Glauber dynamics of the Ising ferromagnet on the square–octagon lattice

Every site of the square–octagon lattice (each site has 2 square bonds and 1 linking bond) has a spin + or −. A configuration's weight has a factor 2 per bond with equal spins. At rate 1 each site is redrawn given the rest. Bound the generator's least nonzero decay rate Δ, for all large periodic systems whose sides are multiples of 6 cells.

All bounds and ranges are rounded outwards (lower limits down, upper ones up). The percentage width comes from the printed bounds.

Dobrushin's bound. A one-site difference between two coupled copies heals at rate 1. It spreads to a neighbour no faster than its influence, the total variation by which it changes that neighbour's law. So Δ ≥ 1 − Σ influence. Throughout, outside neighbours are treated as independent, even if shared or adjacent, which only adds cases. A site's law, as one neighbour (the partner) changes, with one row for each value of its odds:
other neighbours | odds +:− without the partner | P(+) if the partner is +, − | influence
square bond:
square +, linking + | 4:1 | 8/9, 2/3 | 2/9
square +, linking − | 1:1 | 2/3, 1/3 | 1/3
square −, linking − | 1:4 | 1/3, 1/9 | 2/9
linking bond:
square ++ | 4:1 | 8/9, 2/3 | 2/9
square +− | 1:1 | 2/3, 1/3 | 1/3
square −− | 1:4 | 1/3, 1/9 | 2/9
Here 1 − (2·1/3 + 1·1/3) is 0, so it fails.

Pairs. Minus the generator is a sum H of projectors hₓ = 1 − (conditional average over site x), which commute unless adjacent, so H² ≥ H + Σ{h,h′} over bonds. Also {h,h′} ≥ −c(h + h′), with c the two sites' maximal correlation given the rest. The largest distinct values:
bond | their odds without each other | joint weights | c²
square | 1:1, 1:1 | [[2,1], [1,2]] | 3²/(3·3·3·3) = 1/9
linking | 1:1, 1:1 | [[2,1], [1,2]] | 3²/(3·3·3·3) = 1/9
So the largest c on each bond equals the largest influence, and this gains nothing on Dobrushin.

The coefficient of h may depend on the other sites, which h leaves alone. An exact check shows {h,h′} + ah + a′h′ ≥ 0 with these a, listed by the site's odds without its partner, for partner +, −:
square bond: 4:1 → 0.293, 0.211; 1:1 → 0.334, 0.334; 1:4 → 0.211, 0.293
linking bond: 4:1 → 0.293, 0.211; 1:1 → 0.334, 0.334; 1:4 → 0.211, 0.293
Over its bonds, a site's a add up to 2·0.293 + 0.293 = 0.879 amid square ++, linking +; 0.211 + 0.334 + 0.334 = 0.879 amid square +−, linking +; 2·0.334 + 0.211 = 0.879 amid square ++, linking −; 0.334 + 0.211 + 0.334 = 0.879 amid square +−, linking −; 2·0.334 + 0.211 = 0.879 amid square −−, linking +; 2·0.293 + 0.293 = 0.879 amid square −−, linking −. The largest possible sum is 0.879, so Δ ≥ 0.121.

Clusters. A semidefinite program shares the products in H² among the bonds and the connected sets of k sites, so that each set's Σb{h,h′} + Σah is ≥ 0 for every boundary. Then Δ ≥ 1 − Σa, summed over the sets that contain a site.
k | shapes | boundary cases | Δ ≥ (each a constant) | Δ ≥ (each a depends on the neighbours) | unknowns in the latter | seconds
2 | 2 | 12 | none | 0.122 | 12 | 0.03
3 | 2 | 42 | 0.0953 | 0.153 | 49 | 0.04
4 | 5 | 114 | 0.141 | 0.165 | 112 | 0.7
5 | 6 | 306 | 0.155 | 0.171 | 240 | 11
Without the positive products of non-neighbours, k = 5 gives 0.157.

Upper bound. Δ ≤ ⟨H²⟩/⟨H⟩ for any test function. Take Σεₓuₓ, with u = 1, −1 on +, − and ε of one sign. With dₓ = hₓuₓ, the ratio is 1 + 2Σ_bonds Re(ε*ε′)⟨dd′⟩/Σ_sites |ε|²⟨d²⟩. Each average lies between its extremes over all boundary conditions of a surrounding patch:
patch | ⟨d²⟩ | ⟨dd′⟩ square | ⟨dd′⟩ linking | Δ ≤
6 sites (0.01 s) | 0.63 to 0.762 | −0.215 to −0.163 | −0.228 to −0.155 | 0.369
10 sites (0.01 s) | 0.671 to 0.725 | −0.203 to −0.177 | −0.195 to −0.173 | 0.274
14 sites (0.02 s) | 0.684 to 0.72 | −0.2 to −0.183 | −0.192 to −0.179 | 0.244
20 sites (0.5 s) | 0.696 to 0.713 | −0.197 to −0.187 | −0.19 to −0.183 | 0.219
Per cell, the last is 1 + (−8·0.187 − 4·0.183)/(4·0.713). So 0.171 ≤ Δ ≤ 0.219, a width of 22% of the upper bound.